A sum of squares for a Heisenberg magnet on a tree of seven sites

Site i has spin sᵢ and spin vector Sᵢ (ħ = 1). Enclose the lowest eigenvalue E₀ of
  (a) H = 3S₁·S₂ + 2S₂·S₃ + 3S₂·S₄ + 3S₂·S₅ + 3S₂·S₆ + 2S₆·S₇, with all spins 1/2
  (b) H = S₁·S₂ + S₂·S₃ + S₂·S₄ + S₂·S₅ + S₂·S₆ + S₆·S₇, with all spins 1/2

Bounds are rounded outwards (lower ones down, upper ones up). Percentages come from the rounded numbers as printed.

(a) The aim is to write the energy as a constant plus squares A†A, whose means cannot be negative. Write [i j] for 4Sᵢ·Sⱼ. For spins ½, [i j]² = 3 − 2[i j] and [i j][j k] + [j k][i j] = 2[i k]. H is unchanged by the site permutations (1 4 5) and (1 4). Average the ground state over the group that these generate, and write ≃ between operators that then have equal means. Let K = 4H ≃ 9[1 2] + 2[2 3] + 3[2 6] + 2[6 7], and take
  A₁ = 9 + 2[1 2] + [2 3] + [2 4] + 2[2 5] + [2 6]
    A₁² = 114 + 28[1 2] + 16[2 3] + 16[2 4] + 28[2 5] + 16[2 6] + 4[1 3] + 4[1 4] + 8[1 5] + 4[1 6] + 2[3 4] + 4[3 5] + 2[3 6] + 4[4 5] + 2[4 6] + 4[5 6] ≃ 114 + 72[1 2] + 16[2 3] + 16[2 6] + 10[1 3] + 16[1 4] + 10[1 6] + 2[3 6]
  A₂ = 7 + [2 6] + 2[6 7]
    A₂² = 64 + 12[2 6] + 20[6 7] + 4[2 7]
Let W = 3A₁² + 2A₂², and compare it with the energy term by term:
operator | coefficient in W | in 24K
[1 2] | 3·72 = 216 | 216
[2 3] | 3·16 = 48 | 48
[2 6] | 3·16 + 2·12 = 72 | 72
[6 7] | 2·20 = 40 | 48
[1 3] | 3·10 = 30 | 0
[1 4] | 3·16 = 48 | 0
[1 6] | 3·10 = 30 | 0
[3 6] | 3·2 = 6 | 0
[2 7] | 2·4 = 8 | 0
1 | 3·114 + 2·64 = 470 | 0
So 24K ≃ W − 470 + 8[6 7] − 30[1 3] − 48[1 4] − 30[1 6] − 6[3 6] − 8[2 7]. As ⟨W⟩ ≥ 0 and each bracket is −3 or 1, 4E₀ ≥ (−470 − 24 − 30 − 48 − 30 − 6 − 8)/24 = −77/3 ≥ −25.6667.

For an upper bound, take the state with
  S₁ + S₃ + S₄ + S₅ (spin 2) and S₂ coupled to spin 3/2 up, with scalar product −3/2 and ⟨S₁ᶻ⟩ = ⟨S₃ᶻ⟩ = ⟨S₄ᶻ⟩ = ⟨S₅ᶻ⟩ = 9/20, ⟨S₂ᶻ⟩ = −3/10
  the singlet S₆·S₇ = −3/4
In a group of sites at its largest spin p, Sᵢ acts as sᵢ/p times the group's spin, and an inner bond gives sᵢsⱼ. The moments follow from a rule: if spins p and q are coupled to total spin S with Sᶻ = S, the first has the mean z component [S(S+1) + p(p+1) − q(q+1)]/(2S + 2). A bond between separate factors of the state gives ⟨Sᵢᶻ⟩⟨Sⱼᶻ⟩. This gives ⟨H⟩ = 3·(−3/8) + 2·(−3/8) + 3·(−3/8) + 3·(−3/8) + 2·(−3/4) = −45/8 = −5.625.

Hence −6.4167 ≤ E₀ ≤ −5.625, a gap of 14% of the trial energy's depth below the spectrum's mean (at 0). Numerically (uncertified) E₀ ≈ −6.0220, so the upper bound has 50% of the slack.

(b) H is unchanged by the site permutations (1 3 4 5) and (1 3). Average the ground state over the group that these generate, and write ≃ between operators that then have equal means. Let K = 4H ≃ 4[1 2] + [2 6] + [6 7], and take
  A₁ = 19 − 3[3 6] + [4 7] + 6[6 7]
    A₁² = 499 − 132[3 6] + 36[4 7] + 156[6 7] − 6[3 6][4 7] − 36[3 7] + 12[4 6] ≃ 499 − 120[1 6] + 156[6 7] − 6[1 6][3 7]
  A₂ = 7 + [1 2] + [2 3] + [2 4] + [2 5] + [2 6]
    A₂² = 64 + 12[1 2] + 12[2 3] + 12[2 4] + 12[2 5] + 12[2 6] + 2[1 3] + 2[1 4] + 2[1 5] + 2[1 6] + 2[3 4] + 2[3 5] + 2[3 6] + 2[4 5] + 2[4 6] + 2[5 6] ≃ 64 + 48[1 2] + 12[2 6] + 12[1 3] + 8[1 6]
Let W = A₁² + 15A₂²:
operator | in W | in 180K
[1 2] | 15·48 = 720 | 720
[2 6] | 15·12 = 180 | 180
[6 7] | 156 | 180
[1 6] | −120 + 15·8 = 0 | 0
[1 6][3 7] | −6 | 0
[1 3] | 15·12 = 180 | 0
1 | 499 + 15·64 = 1459 | 0
So 180K ≃ W − 1459 + 24[6 7] + 6[1 6][3 7] − 180[1 3]. Thus 4E₀ ≥ (−1459 − 72 − 18 − 180)/180 = −1729/180 ≥ −9.6056.

For an upper bound, take the state with
  S₁ + S₃ + S₄ + S₅ (spin 2) and S₂ coupled to spin 3/2 up, with scalar product −3/2 and ⟨S₁ᶻ⟩ = ⟨S₃ᶻ⟩ = ⟨S₄ᶻ⟩ = ⟨S₅ᶻ⟩ = 9/20, ⟨S₂ᶻ⟩ = −3/10
  the singlet S₆·S₇ = −3/4
This gives ⟨H⟩ = −3/8 − 3/8 − 3/8 − 3/8 − 3/4 = −9/4 = −2.25.

Hence −2.4014 ≤ E₀ ≤ −2.25, a gap of 6.7% of the trial energy's depth below the spectrum's mean (at 0). Numerically E₀ ≈ −2.3415, so the upper bound has 60% of the slack.